A renormalized lower bound for the spin-1 XYZ chain with biquadratic exchange

Each site n ∈ ℤ has a spin Sₙ of length 1 (ħ = 1), and

H = Σₙ [−SˣₙSˣₙ₊₁ − 0.75 SʸₙSʸₙ₊₁ − 0.4 SᶻₙSᶻₙ₊₁ − (Sₙ·Sₙ₊₁)²].

Bound the ground-state energy per site, e, by consistent marginals that a matrix-product tensor compresses.

Bounds are rounded outwards (lower ones down, upper ones up). Gaps come from the printed numbers.

Take the matrix-product state with A(+) = [[4, 2], [−2, 1]], A(0) = [[0, 0], [0, 0]] and A(−) = [[4, −2], [2, 1]]. On the entries 11, 12, 22 of a symmetric M, its transfer map M → ΣAMAᵀ is [[32, 0, 8], [0, 0, 0], [8, 0, 2]], with leading eigenvalue 34. Contracting with the fixed point [[0.800, 0], [0, 0.200]] (shown rounded) on both sides gives ⟨SˣₙSˣₙ₊₁⟩ = 0.0000, ⟨SʸₙSʸₙ₊₁⟩ = 0.0000, ⟨SᶻₙSᶻₙ₊₁⟩ = −0.3664 and ⟨(Sₙ·Sₙ₊₁)²⟩ = 2.3078, so e ≤ −2.161. Bond dimension χ = 48 gives e ≤ −2.202. The best product state found has −2.000, which puts the correlation energy at about 0.202. Gaps to −2.202, in brackets below, are fractions of that.

Minimizing the energy over density matrices of a window whose left and right marginals agree gives e ≥ −2.65001 on 2 sites (222%), −2.283 on 3 (40%), −2.280 on 4 (39%) and −2.231 on 5 (14%), the last in 1 s.

Beyond four sites, keep only ω = (1⊗W⊗1)ρ(1⊗W⊗1)ᵀ, of side 9χ², where W sends the inner spins to the product of their matrices: ++ → [[12, 10], [−10, −3]], +0 → [[0, 0], [0, 0]], +− → [[20, −6], [−6, 5]], 0+ → [[0, 0], [0, 0]], 00 → [[0, 0], [0, 0]], 0− → [[0, 0], [0, 0]], −+ → [[20, 6], [6, 5]], −0 → [[0, 0], [0, 0]], −− → [[12, −10], [10, −3]], and so on. If R and L multiply in one more spin's matrix on the right and on the left, the next length's ω′ ⪰ 0 has tr_right ω′ = (1⊗R)ω(1⊗R)ᵀ and tr_left ω′ = (L⊗1)ω(L⊗1)ᵀ. The state is also averaged over the rotation by π about z and the rotation by π about x, which the four-site ρ must respect. The true state meets all these conditions whatever the tensor, so each entry below is a lower bound on e. A column ends when it stalls, closes the gap or grows costly.

sites | side of ρ | the tensor above | a χ = 3 tensor with energy −2.190
6 | 729 | −2.236 (17%), 0.2 s | −2.231 (14%), 1 s
8 | 6561 | −2.227 (12%), 0.2 s | −2.221 (9.4%), 3 s
12 | 3¹² | −2.224 (11%), 0.4 s | −2.217 (7.4%), 8 s
16 | 3¹⁶ | −2.223 (10%), 0.6 s | −2.217 (7.4%), 9 s
24 | 3²⁴ | −2.223 (10%), 1 s | −2.217 (7.4%), 19 s

Compression leaves a gap of 0.015 at best in this table, 1.9 times smaller than the 0.029 of five full sites. A random χ = 2 tensor gives −2.234 (16%) on 12 sites. Altogether −2.217 ≤ e ≤ −2.202. The lower bound comes from the table's entry for 24 sites and χ = 3, and the upper from the state with χ = 48, by separate certificates that are not printed.

uncertified mean | optimum on 24 sites, χ = 3 | a trial state of large χ
SˣₙSˣₙ₊₁ | −0.0861 | −0.0710
SʸₙSʸₙ₊₁ | −0.1408 | −0.1741
SᶻₙSᶻₙ₊₁ | −0.4491 | −0.4148
(Sₙ·Sₙ₊₁)² | 2.5874 | 2.5700